Raising a 2-RDM bound without knowing the answer: three C–H σ bonds and one lone pair of the anion CC[SiH2-]

The anion C₂H₇Si⁻ (SMILES CC[SiH2-], with its heavy atoms numbered from the left). Bond lengths in Å: C1–H4 1.10; C1–H5, C1–H6 1.09. We keep 8 electrons in 7 localized RHF/def2-SVP orbitals, and freeze the other 26. Filled in the mean field: 1 = σ(C1–H4), 2 = σ(C1–H5), 3 = σ(C1–H6), 4 = sp(Si). Empty: 5 = σ*(C1–H4), 6 = σ*(C1–H5), 7 = σ*(C1–H6).

H = Σ h_pq E_pq + ½ Σ (pq|rs)(E_pq E_rs − δ_qr E_ps), where E_pq = a_p†a_q + b_p†b_q, and a and b annihilate up and down electrons. Our bounds are for this finite model, defined by these rounded integrals, with h_pq = h_qp, (pq|rs) = (qp|rs) = (rs|pq) and all others zero. Repulsion integrals under 15 were replaced by their mean field. All energies are in millihartree.
h11 = −2988, h22 = −3031, h33 = −3031, h44 = −1321, h55 = −2211, h66 = −2211, h77 = −2211, h12 = −139, h13 = −139, h14 = −7, h15 = −343, h16 = −56, h17 = −56, h23 = −137, h24 = 13, h25 = −56, h26 = −338, h27 = −54, h34 = 13, h35 = −56, h36 = −54, h37 = −338, h45 = −20, h56 = 41, h57 = 41, h67 = 42
(11|11) = 684, (11|22) = 399, (11|33) = 399, (11|44) = 127, (11|55) = 624, (11|66) = 413, (11|77) = 413, (22|22) = 690, (22|33) = 402, (22|44) = 144, (22|55) = 420, (22|66) = 629, (22|77) = 417, (33|33) = 690, (33|44) = 144, (33|55) = 420, (33|66) = 417, (33|77) = 629, (44|44) = 416, (44|55) = 133, (44|66) = 143, (44|77) = 143, (55|55) = 625, (55|66) = 437, (55|77) = 437, (66|66) = 627, (66|77) = 434, (77|77) = 627
(12|12) = 16, (13|13) = 16, (15|15) = 151, (16|16) = 19, (17|17) = 19, (23|23) = 16, (25|25) = 20, (26|26) = 152, (27|27) = 20, (35|35) = 20, (36|36) = 20, (37|37) = 152, (56|56) = 23, (57|57) = 23, (67|67) = 22
(11|12) = 19, (11|13) = 19, (11|25) = 28, (11|26) = 91, (11|35) = 28, (11|37) = 91, (11|45) = 17, (11|67) = −22, (22|12) = 19, (22|15) = 93, (22|16) = 28, (22|23) = 19, (22|36) = 27, (22|37) = 93, (22|57) = −24, (33|13) = 19, (33|15) = 93, (33|17) = 28, (33|23) = 19, (33|26) = 93, (33|27) = 27, (33|56) = −24, (44|45) = −15, (55|25) = 20, (55|26) = 104, (55|35) = 20, (55|37) = 104, (55|45) = 17, (55|67) = −17, (66|15) = 103, (66|16) = 20, (66|36) = 19, (66|37) = 102, (66|57) = −18, (77|15) = 103, (77|17) = 20, (77|26) = 102, (77|27) = 19, (77|56) = −18
(12|16) = 15, (12|25) = 15, (12|56) = 15, (13|17) = 15, (13|35) = 15, (13|57) = 15, (15|26) = 41, (15|37) = 41, (16|56) = 18, (17|57) = 18, (23|27) = 16, (23|36) = 16, (23|67) = 15, (25|56) = 19, (26|37) = 41, (27|67) = 18, (35|57) = 19, (36|67) = 18

We want a good lower bound on the energy E of the lowest singlet, and will compare with a trial state only at the end. The variational 2-RDM (two-electron reduced density matrix) lower bound, or bootstrap, is a semidefinite program. Its unknowns are the one- and two-body moments (expectation values), and it minimizes ⟨H⟩ under conditions that the true state meets. The moments that it finds, the minimizer, need not be those of any state. They can be taken real, and averaged over spin rotations. We start with the sum rules ⟨N⟩ = 8, ⟨E_pq N⟩ = 8⟨E_pq⟩ and ⟨S²⟩ = 0, and with ⟨O†O⟩ ≥ 0 for every O that removes two electrons (the P condition), adds two (Q) or moves one (G). At each step we try further conditions, going on to larger ones, up to a limit, if none gains much. We shortlist them by their results, and from that list keep the cheapest that gains at least half as much as the best.

For orbital 1, say, α1 = a1†a1, β1 = b1†b1, α1′ = 1 − α1, n1 = E11, m1 = 2 − n1, S1 is its spin, and z1 and s1 project on zero and single occupation. Numbers are computed in floating point unless they are called proved. Proved bounds are rounded outwards. Unproved energies and gains can be off by 1 in their last digit, as we round them so that they add up. Working uses the printed numbers, an expectation value given without working uses the unrounded moments, and a 0 may be a small number rounded.

Step 1. P, Q and G give −11949.891. We show a few of the moments, rounded, in units of 10⁻⁴.
moment | meaning | minimizer
m2 | holes in σ(C1–H5) | 199
m3 | holes in σ(C1–H6) | 199
n6 | electrons in σ*(C1–H5) | 198
m2n6 | holes in σ(C1–H5) times electrons in σ*(C1–H5) | 370
m3n7 | holes in σ(C1–H6) times electrons in σ*(C1–H6) | 370
m1n5 | holes in σ(C1–H4) times electrons in σ*(C1–H4) | 368
S1·S5 | spin correlation of σ(C1–H4) and σ*(C1–H4) | −15
S2·S6 | spin correlation of σ(C1–H5) and σ*(C1–H5) | −15
S3·S7 | spin correlation of σ(C1–H6) and σ*(C1–H6) | −15
E62² | a pair from σ(C1–H5) to σ*(C1–H5) | −1791
E73² | a pair from σ(C1–H6) to σ*(C1–H6) | −1791
E51² | a pair from σ(C1–H4) to σ*(C1–H4) | −1786

Erdahl's T1 condition is ⟨O†O + OO†⟩ ≥ 0 for any sum O of products of three annihilators. The three-body terms cancel. T2 is like T1, but for products of a creator followed by two annihilators. The negative eigenvalues of the whole T1 matrix, over spin orbitals, add up to −456 in those units, with most weight on products of the orbitals 267 (6%), 367 (6%), 236 (6%) and 237 (6%). Those of T2 add up to −2377, led by 6†37 (3%), 7†26 (3%), 2†37 (3%) and 3†26 (3%).

To find the numbered tests, we scan thousands of simple inequalities at the minimizer, and pick a few that it breaks, favouring short ones with a large estimated gain.

(1) This tests the amplitude for moving a pair from σ(C1–H5) to σ(C1–H6) with the T2 operators u = b3†a2a6, v = b2†a2a7 and w = b2†a3a6, writing (u,v) for ⟨u†v + vu†⟩.
(u,u) = ⟨α2β3′α6 + α2′β3α6′⟩ = ⟨½ m2 − ¼ m2m3 − ¼ m2n6 + ¼ m3n6 + ⅓ S2·S3 + ⅓ S2·S6 + ⅓ S3·S6⟩ = ½(199) − ¼(69) − ¼(370) + ¼(71) + ⅓(−10) + ⅓(−15) + ⅓(8) ≈ 1.8
(v,v) = ⟨α2β2′α7 + α2′β2α7′⟩ = ⟨½ m2 − z2 + ⅔ S2·S7⟩ = ½(199) − 88 + ⅔(8) ≈ 16.8
(w,w) = ⟨β2′α3α6 + β2α3′α6′⟩ = ⟨½ m3 − ¼ m2m3 + ¼ m2n6 − ¼ m3n6 + ⅓ S2·S3 + ⅓ S2·S6 + ⅓ S3·S6⟩ = ½(199) − ¼(69) + ¼(370) − ¼(71) + ⅓(−10) + ⅓(−15) + ⅓(8) ≈ 151
(u,v) = ⟨−a7†b3†b2a6⟩ = ⟨−⅓ E32E76 − ⅙ E72E36⟩ = −⅓(−13) − ⅙(−8) ≈ 5.7
(u,w) = ⟨−a3†b3†b2a2⟩ = ⟨−½ E32²⟩ = −½(72) = −36
(v,w) = ⟨a2†a7†a6a3⟩ = ⟨⅙ E23E76 − ⅙ E73E26⟩ = ⅙(−115) − ⅙(157) ≈ −45
For O = 3u + v + w, (O,O) = 9(1.8) + 16.8 + 151 + 6(5.7) + 6(−36) + 2(−45) ≈ −88, which is impossible.

T2′ extends T2 by letting each of its two squares add its own single annihilators, on any of the same orbitals, to O. Braces limit O to some orbitals. Three sets in braces give the orbitals for each of O's three factors. We can ask that a few orbitals have a positive reduced density matrix, with only the electron numbers and spins that the other orbitals can complete. Its higher moments are new unknowns, shared with any other condition on those orbitals. Occupation probabilities are only the diagonal of a density matrix: each pattern of up and down electrons on the orbitals gets a nonnegative probability.
A condition's cost is its number of Lagrange multipliers: one for an equation or inequality, and r(r + 1)/2 for each spin block with r rows, which makes 3724 for P, Q and G. Its least eigenvalue is that of its matrix at the current minimizer, in the moments' units, with a row for each distinct product of operators. Its gain is the rise in the bound when we add it and solve again. A density matrix has a row for each allowed state. Higher moments are chosen to make the least eigenvalue as large as possible, even where kept conditions share them.
To search for good orbitals for a type of condition, we estimate the gains of many choices, solve with up to three of the most promising, and list the best. Other candidates may just take the orbitals of a numbered test. In all we solve with 18 conditions, and list 8.
condition | cost | least eigenvalue | gain
(1) alone | 1 | – | 0.064
occupation probabilities of {1,3,5} | 36 | 0.03 | 0.000
density matrix of {2,3,6} | 105 | −0.87 | 0.241
T2 on {2,3}†{2,3}{6,7} | 172 | −15 | 0.155
T1 on {1,2,3,5} | 220 | −12 | 0.450
density matrices of {1,2,6}, {1,3,5} and {2,3,6} | 315 | −0.87 | 0.768
T2′ on {2,3,6} | 606 | −12 | 0.217
T2′ on {1,2,7}†{1,2}{5,6} | 673 | −11 | 0.198
We keep T1 on {1,2,3,5}, and the bound rises to −11949.441.

Step 2. From here on we mostly pick moments that have changed a lot, or that a test below depends on.
moment | meaning | last minimizer | minimizer
n6n7 | electrons in σ*(C1–H5) times electrons in σ*(C1–H6) | 68 | 97
S2·S3 | spin correlation of σ(C1–H5) and σ(C1–H6) | −10 | −16
S2·S7 | spin correlation of σ(C1–H5) and σ*(C1–H6) | 8 | 13
S3·S6 | spin correlation of σ(C1–H6) and σ*(C1–H5) | 8 | 13
E72² | a pair from σ(C1–H5) to σ*(C1–H6) | −366 | −414

The negative eigenvalues of T1 add up to −484, led by 236 (10%), 237 (10%), 156 (8%) and 157 (8%). Those of T2 add up to −2341, led by 6†37 (4%), 7†26 (4%), 2†37 (3%) and 3†26 (3%).

(2) This tests the amplitude for moving a pair from σ*(C1–H5) to σ*(C1–H6) with the T2 operators u = a6†a3a7, v = b6†a3b7 and w = b7†a3b6.
(u,u) = ⟨α3α6′α7 + α3′α6α7′⟩ = ⟨½ n7 + ¼ m3n6 − ¼ m3n7 − ¼ n6n7 − ⅓ S3·S6 + ⅓ S3·S7 − ⅓ S6·S7⟩ = ½(196) + ¼(90) − ¼(366) − ¼(97) − ⅓(13) + ⅓(−16) − ⅓(−12) ≈ −0.9, which is already impossible
(v,v) = ⟨α3β6′β7 + α3′β6β7′⟩ = ⟨½ n7 + ¼ m3n6 − ¼ m3n7 − ¼ n6n7 + ⅓ S3·S6 − ⅓ S3·S7 − ⅓ S6·S7⟩ = ½(196) + ¼(90) − ¼(366) − ¼(97) + ⅓(13) − ⅓(−16) − ⅓(−12) ≈ 18.4
(w,w) = ⟨α3β6β7′ + α3′β6′β7⟩ = ⟨½ n6 − ¼ m3n6 + ¼ m3n7 − ¼ n6n7 − ⅓ S3·S6 + ⅓ S3·S7 − ⅓ S6·S7⟩ = ½(196) − ¼(90) + ¼(366) − ¼(97) − ⅓(13) + ⅓(−16) − ⅓(−12) ≈ 137
(u,v) = ⟨a6†b7†b6a7⟩ = ⟨−⅔ S6·S7⟩ = −⅔(−12) = 8
(u,w) = ⟨a7†b7†b6a6⟩ = ⟨½ E76²⟩ = ½(80) = 40
(v,w) = 0
For O = 4u − v − w, (O,O) = 16(−0.9) + 18.4 + 137 − 8(8) − 8(40) + 2(0) = −243, which is impossible.

(3) W = S2·S6 − S3·S6 vanishes unless σ*(C1–H5) has an unpaired electron. If only orbital 2 has one too, W ≥ −¾, and if only 3 has, W ≥ −¼. If both have, W is 0 in the quartet and ±½√3 in the doublets. So, rounding down, W ≥ −⅞ s6.
⟨⅞ s6 + S2·S6 − S3·S6⟩ = ⅞(20) + (−16) − 13 = −11.5, which is impossible.

(4) The spin of σ(C1–H5) can couple to σ*(C1–H6) only while that holds one electron, and S2·S7 is −¾ in a singlet and ¼ in a triplet. So S2·S7 ≤ ¼ s7.
⟨¼ s7 − S2·S7⟩ = ¼(20) − 13 = −8, which is impossible.

Doublet or quartet limits O to that spin.
We solve with 20 conditions, and list 12.
condition | cost | least eigenvalue | gain
(4) alone | 1 | – | 0.020
(3) alone | 1 | – | 0.031
occupation probabilities of {2,3,7} | 36 | −0.10 | 0.003
(4) for every choice of orbitals | 42 | – | 0.021
density matrix of {3,6,7} | 105 | −1.5 | 0.308
(3) for every choice of orbitals | 210 | – | 0.037
(2) for every choice of orbitals | 210 | – | 0.180
T2′ on {2,6,7} | 606 | −22 | 0.273
quartet T2 on {1,2,3,5,6,7}†{2,6,7}{3,6,7} | 666 | −18 | 0.643
T1 on {1,2,3}{1,2,6,7}{2,3,6,7} | 796 | −22 | 0.840
T2′ on {2,3,6,7}†{6,7}{2,6,7} | 898 | −21 | 0.383
density matrix of {2,3,6,7} | 902 | −0.70 | 0.666
We keep quartet T2 on {1,2,3,5,6,7}†{2,6,7}{3,6,7}, and the bound rises to −11948.798.

Step 3.
moment | meaning | last minimizer | minimizer
m2 | holes in σ(C1–H5) | 198 | 194
n6n7 | electrons in σ*(C1–H5) times electrons in σ*(C1–H6) | 97 | 40
S2·S3 | spin correlation of σ(C1–H5) and σ(C1–H6) | −16 | −4
E21 | an electron from σ(C1–H4) to σ(C1–H5) | 27 | 33
E61E25 | electrons from σ(C1–H4) to σ*(C1–H5) and from σ*(C1–H4) to σ(C1–H5) | −9 | −11

The negative eigenvalues of T1 add up to −219, led by 125 (8%), 135 (8%), 156 (7%) and 157 (7%). Those of T2 add up to −953, led by 1†15 (4%), 6†15 (4%), 7†15 (4%) and 2†15 (3%).

(5) This tests the amplitude for moving two electrons from σ(C1–H5) and σ*(C1–H4) to σ(C1–H4) and σ*(C1–H5) with the T2 operators u = b1†a1a5, v = b1†a2a6, w = b2†a1a6 and x = b3†a1a7.
(u,u) = ⟨α1β1′α5 + α1′β1α5′⟩ = ⟨½ m1 − z1 + ⅔ S1·S5⟩ = 1
(v,v) = ⟨β1′α2α6 + β1α2′α6′⟩ = ⟨½ m2 − ¼ m1m2 + ¼ m1n6 − ¼ m2n6 + ⅓ S1·S2 + ⅓ S1·S6 + ⅓ S2·S6⟩ = 3
(w,w) = ⟨α1β2′α6 + α1′β2α6′⟩ = ⟨½ m1 − ¼ m1m2 − ¼ m1n6 + ¼ m2n6 + ⅓ S1·S2 + ⅓ S1·S6 + ⅓ S2·S6⟩ = 150
(x,x) = ⟨α1β3′α7 + α1′β3α7′⟩ = ⟨½ m1 − ¼ m1m3 − ¼ m1n7 + ¼ m3n7 + ⅓ S1·S3 + ⅓ S1·S7 + ⅓ S3·S7⟩ = 150
(u,v) = ⟨a2†a6†a5a1⟩ = ⟨⅙ E21E65 − ⅙ E61E25⟩ = −1
(u,w) = ⟨−a6†b1†b2a5⟩ = ⟨−⅓ E12E65 − ⅙ E62E15⟩ = 18
(u,x) = ⟨−a7†b1†b3a5⟩ = ⟨−⅓ E13E75 − ⅙ E73E15⟩ = 18
(v,w) = ⟨−a2†b2†b1a1⟩ = ⟨−½ E21²⟩ = −21
(v,x) = 0
(w,x) = ⟨−a7†b2†b3a6⟩ = ⟨−⅓ E23E76 − ⅙ E73E26⟩ = 6
For O = 12u − 5v − 2w − x, (O,O) = 144(1) + 25(3) + 4(150) + 150 − 120(−1) − 48(18) − 24(18) + 20(−21) + 10(0) + 4(6) = −603, which is impossible.

A triangle inequality says that the probabilities of an occupation pattern on three spin orbitals and of its opposite have a nonnegative sum.
We solve with 23 conditions, and list 12.
condition | cost | least eigenvalue | gain
(5) alone | 1 | – | 0.043
density matrices of {1,2,6}, {1,3,7}, {2,5,6} and {3,5,7} | 420 | −0.34 | 0.087
all triangle inequalities | 728 | 0.26 | 0.000
T1 on {1,2,3}{1,2,6,7}{2,3,6,7} | 796 | −3.3 | 0.249
T1 on {1,2,3,6,7} | 875 | −3.3 | 0.252
T1 on {1,5}{2,3,5}{1,2,3,6,7} | 925 | −8.1 | 0.325
T2′ on {1,2,5,6}†{1,2}{5,6} | 956 | −6.3 | 0.056
quartet T2 on {1,2,3,5}†{1,2,3}{1,5,6,7} | 990 | −7.3 | 0.367
density matrices of {1,2,5,6} and {1,3,5,7} | 1804 | −0.34 | 0.382
T1 on {1,2,3,5,6,7} | 2695 | −12 | 0.610
T2′ on {1,2,3,5,6}†{1,2}{1,2,5,6} | 2810 | −13 | 0.116
T2′ on {1,2,3,5} | 2928 | −3.7 | 0.152
We keep T1 on {1,5}{2,3,5}{1,2,3,6,7}, and the bound rises to −11948.473.

Step 4.
moment | meaning | last minimizer | minimizer
m2n5 | holes in σ(C1–H5) times electrons in σ*(C1–H4) | 64 | 40
n5n6 | electrons in σ*(C1–H4) times electrons in σ*(C1–H5) | 60 | 35
n5n7 | electrons in σ*(C1–H4) times electrons in σ*(C1–H6) | 60 | 35
E52² | a pair from σ(C1–H5) to σ*(C1–H4) | −200 | −209
E72E63 | electrons from σ(C1–H5) to σ*(C1–H6) and from σ(C1–H6) to σ*(C1–H5) | 278 | 305

The negative eigenvalues of T1 add up to −61, led by 125 (9%), 135 (9%), 267 (8%) and 367 (8%). Those of T2 add up to −267, led by 6†15 (5%), 7†15 (5%), 2†26 (4%) and 3†37 (4%).

We solve with 13 conditions, and list 9.
condition | cost | least eigenvalue | gain
density matrix of {1,2,3,6} | 902 | −0.05 | 0.093
density matrices of {1,2,3,6} and {1,2,3,7} | 1804 | −0.06 | 0.244
T1 on {1,2,3,5,6,7} | 2695 | −4.4 | 0.285
quartet T2 on {1,2,3,5,6}†{1,3,5,6,7}{2,3,5,6,7} | 2850 | −2.9 | 0.173
T2′ on {1,2,3,6} | 2928 | −1.6 | 0.056
quartet T2 on {1,2,3,5,6,7} | 4095 | −4.0 | 0.246
all of T1 | 6958 | −4.5 | 0.290
quartet T2 on {1,2,3,5,6,7}†{1,3,4,5,6,7}{2,3,4,5,6,7} | 8001 | −4.0 | 0.250
T2 on {2,3,5,6,7}†{5,6,7}{1,2,3,6} | 8210 | −2.8 | 0.174
We keep the density matrices of {1,2,3,6} and {1,2,3,7}, and the bound rises to −11948.229.

Step 5.
moment | meaning | last minimizer | minimizer
m1n6 | holes in σ(C1–H4) times electrons in σ*(C1–H5) | 40 | 33
m1n7 | holes in σ(C1–H4) times electrons in σ*(C1–H6) | 40 | 33
m2m3 | holes in σ(C1–H5) times holes in σ(C1–H6) | 36 | 29
E61E52 | electrons from σ(C1–H4) to σ*(C1–H5) and from σ(C1–H5) to σ*(C1–H4) | 222 | 233
E71E53 | electrons from σ(C1–H4) to σ*(C1–H6) and from σ(C1–H6) to σ*(C1–H4) | 222 | 233

The negative eigenvalues of T1 add up to −39, led by 125 (10%), 135 (10%), 267 (10%) and 367 (10%). Those of T2 add up to −176, led by 6†15 (6%), 7†15 (6%), 5†15 (5%) and 1†15 (4%).

We solve with 9 conditions, and list 5.
condition | cost | least eigenvalue | gain
occupation probabilities of {1,2,4} | 36 | 0 | 0.000
all triangle inequalities | 728 | 0.13 | 0.000
density matrix of {1,3,5,7} | 902 | −0.08 | 0.053
T2′ on {5,6,7}†{1,2,3}{1,5,6,7} | 3882 | −2.1 | 0.055
all of T1 | 6958 | −3.5 | 0.101
We keep the density matrix of {1,3,5,7}, and the bound rises to −11948.176.

We stop here, as the conditions' gains have become small next to their total so far.

How much is still missing? The bound has risen by 1.715, while the sum of T2's negative eigenvalues, in units of 10⁻⁴, has gone from −2377 to −116. But that sum can't see what T2 itself misses, so a small one doesn't mean a small gap. To know, we need an upper bound.
A configuration lists the number of electrons in each orbital. The upper bound comes from a trial state, here the lowest singlet eigenvector, at −11947.802. Its main configurations, with their weights rounded down, are 2222000 97.2%, 2022020 0.76%, 2202002 0.76%, 0222200 0.75%, 1122110 0.11%, 1212101 0.11%. So the gap was 2.089 and is now 0.374, with 82% of it closed.

These five additions cost 4517. Leaving out each addition in turn would lose 0.000, 0.049, 0.077, 0.253 and 0.053. So T1 on {1,2,3,5} could now be dropped. For comparison, P, Q and G would leave 0.387 with all of T1 at a cost of 6958, or 0.037 with all of T2′ at a cost of 74781.

For the conditions that we kept, the Lagrange multipliers write H as a constant plus terms with nonnegative expectation values (a sum-of-squares certificate, too long to print). Rounding them and the trial state, checking in exact arithmetic and rounding the result outwards proves −11948.177 ≤ E ≤ −11947.802.
Evaluating the certificate in the trial state shows where the remaining gap is, rounded so as to add up: 0.015 in P, 0.012 in Q, 0.245 in G, 0.017 in quartet T2 on {1,2,3,5,6,7}†{2,6,7}{3,6,7}, 0.042 in T1 on {1,5}{2,3,5}{1,2,3,6,7}, 0.031 in the density matrices of {1,2,3,6} and {1,2,3,7} and 0.012 in the density matrix of {1,3,5,7}. The other condition has under 0.001.